The dipole moment μ_z of 2-azetidinone from density matrices under an energy cap

2-Azetidinone, C₃H₅NO, has the SMILES O=C1CCN1, whose order numbers its heavy atoms. The conformer taken has these (x, y, z) in Å and their images under x → −x: O1 (0, 0.09, −2.36), C2 (0, 0, −1.16), C3 (0, 0.98, 0.04), C4 (0, −0.29, 0.94), N5 (0, −1.08, −0.30), H on C3 (0.89, 1.61, 0.10), H on C4 (−0.90, −0.42, 1.56), H on N5 (0, −2.07, −0.47). Ĥ is the Coulomb Hamiltonian of 8 electrons (30 more are frozen) in 8 orbitals: 3a″² 14a′² 15a′² 4a″² of Hartree–Fock (RHF) in cc-pVDZ, and the lowest 4 of the 11 virtual combinations closest to the STO-3G space. Its rounded integrals define a finite-basis problem, not the continuum one. Energies are in mEh, with totals counted from E(RHF) = −245.830 Eh. The Fock levels are 3a″ −527 (30% on O1), 14a′ −519, 15a′ −412 (64% on O1), 4a″ −393 (58% on N5), 5a″ 285 (59% on C2), 16a′ 466 (41% on C4), 17a′ 500 (44% on C3) and 6a″ 555 (54% on H). Percentages are uncertified weights of orbitals on atoms (all H together) and, below, of vectors in excitations i → a of the RHF determinant (only the largest are listed).

ψ is the lowest of 900 ¹A′ states (in Cs), and A is the dipole moment μ_z, Σqz over all charges q, about the centre of nuclear charge (in D). Operators are projected on these states. Enclose ⟨A⟩ in ψ by semidefinite programs over the 580 elements of the one- and two-electron density matrices, given the electron number N, the spin S and an upper bound U on the energy. Bounds are rounded outwards. Widths are taken from the printed bounds; other table entries, intermediate steps and diagnostics use unrounded values.

The one-electron matrix of A has the rounded eigenvalues −6.2, −5.28, −2.56, −1.93, −1.73, 1.71, 5.51, 7.06, and the frozen electrons add −3.96. Filling the unrounded ones from either end with 4 pairs gives A₋ = −36 ≤ A ≤ A₊ = 21.2. Shell by shell, RHF gives −3.960 (frozen electrons) + 2×2.174 (3a″) − 2×3.931 (14a′) + 2×5.003 (15a′) + 2×0.765 (4a″) ≈ 4.06. Every state has ⟨O†O⟩ ≥ 0 for O ~ aa (D), a†a† (Q) and a†a (G), and ⟨O†O + OO†⟩ ≥ 0 for aaa (T1) and a†aa (T2). For O ~ a†a that keep its spin and spatial symmetry, the eigenstate ψ also obeys 12 Brillouin equations ⟨[Ĥ, O]⟩ = 0 (B) and, being the lowest, stability, ⟨[O†, [Ĥ, O]]⟩ ≥ 0 (St). So ⟨A⟩ lies between the extremes of A over all density matrices that pass these tests and have ⟨Ĥ⟩ ≤ U; no gap is needed. With U = −19.80, from full CI, verified dual solutions give these intervals, whose widths are in units of 0.154, the distance from RHF's 4.061 to the uncertified true 3.907:
conditions | largest block | seconds | energy ≥ | ⟨A⟩ | width
D and occupations ≤ 2 | 20 | 0.41 | −2338 | [−15.1, 21.2] | 240
DQ | 20 | 0.53 | −53 | [0.6, 6.1] | 36
DQG | 32 | 1.2 | −23.1 | [3.0, 4.7] | 11
DQG + B | 32 | 1.1 | −23.1 | [3.69, 4.07] | 2.5
DQG + T1 + T2 | 256 | 44 | −19.872 | [3.79, 4.03] | 1.6
DQG + T1 + T2 + B | 256 | 39 | −19.872 | [3.882, 3.932] | 0.32

B removes 78% of the DQG width. It cannot raise the energy bound, since the relaxed set is closed under orbital rotations. T1 and T2 take the distance from that bound to U from 3.3 to 0.072, for which a square-root law predicts a width of 1.7×√(0.072/3.3) ≈ 0.25; it is 0.24. Keeping occupations between 0 and 2, DQG + B gives [3.64, 4.12] without D, [3.62, 4.23] without Q and [1.8, 4.4] without G.

On states of this N and S, with the squares O†O sorted by O's spin, the DQG certificates read, with rounded multipliers, A − 3.0 ⪰ 0.121(U − Ĥ) + squares, whose mean in ψ includes 60% from singlet G, 17% from triplet G and 8.6% from singlet Q; and 4.7 − A ⪰ 0.121(U − Ĥ) + squares, whose mean in ψ includes 56% from singlet G, 17% from triplet G and 9.2% from singlet Q. DQG's extreme one-electron density matrices (uncertified) differ most in:
element | of A | at the minimum | in ψ | at the maximum
4a″–5a″ | 2.51 | −0.061 | 0.003 | 0.082
4a″–6a″ | 1.47 | −0.040 | −0.003 | 0.028
15a′–16a′ | 1.74 | −0.055 | −0.016 | 0.012
14a′–16a′ | 1.14 | −0.029 | −0.004 | 0.023
The minimum has |⟨[Ĥ, O]⟩| = 80 for the rotation of 4a″ into 5a″, and a violated doublet T2 condition, led by a†(4a″) a(3a″) a(5a″). The maximum has |⟨[Ĥ, O]⟩| = 85 for the rotation of 4a″ into 5a″, and a violated doublet T2 condition, led by a†(4a″) a(3a″) a(5a″).

Looser caps give these intervals, beside the extremes over genuine states under the same cap:
cap U | all ¹A′ states (uncertified) | DQG | DQG + B | DQG + B + St
none | – | [−36.0, 21.2] | [−35.1, 17.8] | [−16.9, 12.2]
0 (RHF) | [2.0, 5.8] | [1.7, 6.0] | [3.2, 4.5] | [3.2, 4.5]
−19.4 (CISD) | [3.63, 4.18] | [3.0, 4.8] | [3.68, 4.08] | [3.68, 4.08]
−19.80 (full CI) | [3.879, 3.935] | [3.0, 4.7] | [3.69, 4.07] | [3.69, 4.07]

Under the RHF and CISD caps, DQG + B gives a narrower interval than perfect knowledge of which density matrices belong to states would. With no cap, B and St leave 51% of DQG's interval, and B alone 92%. The RHF value, 4.0611, is first excluded by DQG + T1 + T2, and DQG + T1 + T2 + B proves that correlation in this space lowers ⟨A⟩ by 0.129 to 0.180 D. ⟨A⟩ is positive, as DQ is the first to prove.